Temple's inequality for a Coulomb-plus-linear potential in five dimensions

(a) A particle in five dimensions has H = −∇² + V with V = r/20 − 1/r (ħ²/2m = 1). E₀ is its lowest energy. Enclose E₀ from the mean and variance of H in simple states, with a proved bound on the next level.
(b) E₀ is its lowest energy with angular momentum ℓ = 2. The rest is as in (a).
(c) E₀ is its lowest energy with angular momentum ℓ = 3. The rest is as in (a).

Bounds are rounded outwards (lower ones down, upper ones up), ρ is rounded down, and energy variances are rounded up. Gaps and percentages come from the rounded numbers as printed.

(a) The ground state has no node, so work among radial states. Here ∇²ψ = ψ″ + 4ψ′/r, with weight r⁴.

Let E₁ be the next level in this sector. The Coulomb potential V₀ = −8/(3r) has levels eₙ = −16/(9(n + 2)²). Since
  r(V − V₀ − 23/40) = r²/20 − 23r/40 + 5/3 = (1/20)(r − 23/4)² + 13/960 ≥ 0
min–max gives E₁ ≥ −16/81 + 23/40 = 1223/3240.

If E₁ ≥ ρ, then (H − E₀)(H − ρ) ≥ 0, so a state of mean energy η < ρ and variance σ² gives Temple's bounds η − σ²/(ρ − η) ≤ E₀ ≤ η. Take ρ = 3/8.

For ψ = φ = e^(−r/2), (H + 1/4)ψ = (r/20 + 1/r)φ. Averaging over the normalized φ², ⟨rⁿ⁺¹⟩/⟨rⁿ⟩ = n + 5, so ⟨1/r²⟩ = 1/12, ⟨1/r⟩ = 1/4, ⟨r⟩ = 5 and ⟨r²⟩ = 30. Then
  (ψ, (H + 1/4)ψ) = ⟨r/20 + 1/r⟩ = 1/4 + 1/4 = 1/2
  ‖(H + 1/4)ψ‖² = ⟨r²/400 + 1/10 + 1/r²⟩ = 3/40 + 1/10 + 1/12 = 31/120
so η = −1/4 + 1/2 = 1/4 and σ² = 31/120 − (1/2)² = 1/120. Thus E₀ ≥ 1/4 − (1/120)/(3/8 − 1/4) = 11/60 > 0.1833.

For ψ = (1 + 2r/3)φ with φ = e^(−2r/3), Hψ = (r²/30 − 133r/540 + 14/9 − 1/r)φ. Averaging over the normalized φ², ⟨rⁿ⁺¹⟩/⟨rⁿ⟩ = 3(n + 5)/4, so ⟨1/r²⟩ = 4/27, ⟨1/r⟩ = 1/3, ⟨r⟩ = 15/4, ⟨r²⟩ = 135/8, ⟨r³⟩ = 2835/32 and ⟨r⁴⟩ = 8505/16. Then
  ‖ψ‖² = ⟨4r²/9 + 4r/3 + 1⟩ = 15/2 + 5 + 1 = 27/2
  (ψ, Hψ) = ⟨r³/45 − 53r²/405 + 427r/540 + 8/9 − 1/r⟩ = 63/32 − 53/24 + 427/144 + 8/9 − 1/3 = 105/32
  ‖Hψ‖² = ⟨r⁴/900 − 133r³/8100 + 47929r²/291600 − 1012r/1215 + 2359/810 − 28/(9r) + 1/r²⟩ = 189/320 − 931/640 + 47929/17280 − 253/81 + 2359/810 − 28/27 + 4/27 = 1399/1728
so η = (105/32)/(27/2) = 35/144 and σ² = (1399/1728)/(27/2) − (35/144)² < 0.000895. Thus E₀ ≥ 35/144 − 0.000895/(3/8 − 35/144) > 0.2362.

So 0.2362 ≤ E₀ ≤ 0.2431, a gap of 2.8% of the kinetic energy (0.243). Numerically (uncertified) E₀ ≈ 0.24188. On the same scale the lower bounds 0.1833 and 0.2362 miss it by 24% and 2.3%, and the upper bounds 0.2500 and 0.2431 by 3.3% and 0.50%. By Eckart's inequality the last state has a squared overlap of at least (ρ − η)/(ρ − E₀) ≥ (19/144)/(3/8 − 0.2362) ≥ 0.95 with the true one.

(b) Writing ψ = r²Yf(r), with Y a spherical harmonic, makes f a radial function in 9 dimensions, with ∇²f = f″ + 8f′/r and weight r⁸.

The Coulomb potential V₀ = −16/(3r) has levels eₙ = −64/(9(n + 4)²). Since
  r(V − V₀ − 13/14) = r²/20 − 13r/14 + 13/3 = (1/20)(r − 65/7)² + 13/588 ≥ 0
min–max gives E₁ ≥ −64/225 + 13/14 = 2029/3150.

Take ρ = 321/500.

For f = φ = r² e^(−3r/4), (H + 9/16)f = (r/20 + 8/r − 18/r²)φ. Averaging over the normalized φ², ⟨rⁿ⁺¹⟩/⟨rⁿ⟩ = 2(n + 13)/3, so ⟨1/r⁴⟩ = 3/7040, ⟨1/r³⟩ = 9/3520, ⟨1/r²⟩ = 3/176, ⟨1/r⟩ = 1/8, ⟨r⟩ = 26/3 and ⟨r²⟩ = 728/9. Then
  (f, (H + 9/16)f) = ⟨r/20 + 8/r − 18/r²⟩ = 13/30 + 1 − 27/88 = 1487/1320
  ‖(H + 9/16)f‖² = ⟨r²/400 + 4/5 − 9/(5r) + 64/r² − 288/r³ + 324/r⁴⟩ = 91/450 + 4/5 − 9/40 + 12/11 − 81/110 + 243/1760 = 100571/79200
so η = −9/16 + 1487/1320 = 1489/2640 and σ² = 100571/79200 − (1487/1320)² < 0.0008. Thus E₀ ≥ 1489/2640 − 0.0008/(321/500 − 1489/2640) > 0.5537.

So 0.5537 ≤ E₀ ≤ 0.5641, a gap of 3.8% of the kinetic energy (0.274). Numerically (uncertified) E₀ ≈ 0.56241. On the same scale the lower bound misses it by 3.2%, and the upper by 0.62%. By Eckart's inequality this state has a squared overlap of at least (ρ − η)/(ρ − E₀) ≥ (5147/66000)/(321/500 − 0.5537) ≥ 0.88 with the true one.

(c) Writing ψ = r³Yf(r), with Y a spherical harmonic, makes f a radial function in 11 dimensions, with ∇²f = f″ + 10f′/r and weight r¹⁰.

The Coulomb potential V₀ = −20/(3r) has levels eₙ = −100/(9(n + 5)²). Since
  r(V − V₀ − 17/16) = r²/20 − 17r/16 + 17/3 = (1/20)(r − 85/8)² + 17/768 ≥ 0
min–max gives E₁ ≥ −25/81 + 17/16 = 977/1296.

Take ρ = 94/125.

For f = φ = r² e^(−3r/4), (H + 9/16)f = (r/20 + 19/(2r) − 22/r²)φ. Averaging over the normalized φ², ⟨rⁿ⁺¹⟩/⟨rⁿ⟩ = 2(n + 15)/3, so ⟨1/r⁴⟩ = 27/128128, ⟨1/r³⟩ = 9/5824, ⟨1/r²⟩ = 9/728, ⟨1/r⟩ = 3/28, ⟨r⟩ = 10 and ⟨r²⟩ = 320/3. Then
  (f, (H + 9/16)f) = ⟨r/20 + 19/(2r) − 22/r²⟩ = 1/2 + 57/56 − 99/364 = 907/728
  ‖(H + 9/16)f‖² = ⟨r²/400 + 19/20 − 11/(5r) + 361/(4r²) − 418/r³ + 484/r⁴⟩ = 4/15 + 19/20 − 33/140 + 3249/2912 − 1881/2912 + 297/2912 = 9689/6240
so η = −9/16 + 907/728 = 995/1456 and σ² = 9689/6240 − (907/728)² < 0.00051. Thus E₀ ≥ 995/1456 − 0.00051/(94/125 − 995/1456) > 0.6759.

So 0.6759 ≤ E₀ ≤ 0.6834, a gap of 2.5% of the kinetic energy (0.299). Numerically (uncertified) E₀ ≈ 0.68192. On the same scale the lower bound misses it by 2.0%, and the upper by 0.49%. By Eckart's inequality this state has a squared overlap of at least (ρ − η)/(ρ − E₀) ≥ (12489/182000)/(94/125 − 0.6759) ≥ 0.901 with the true one.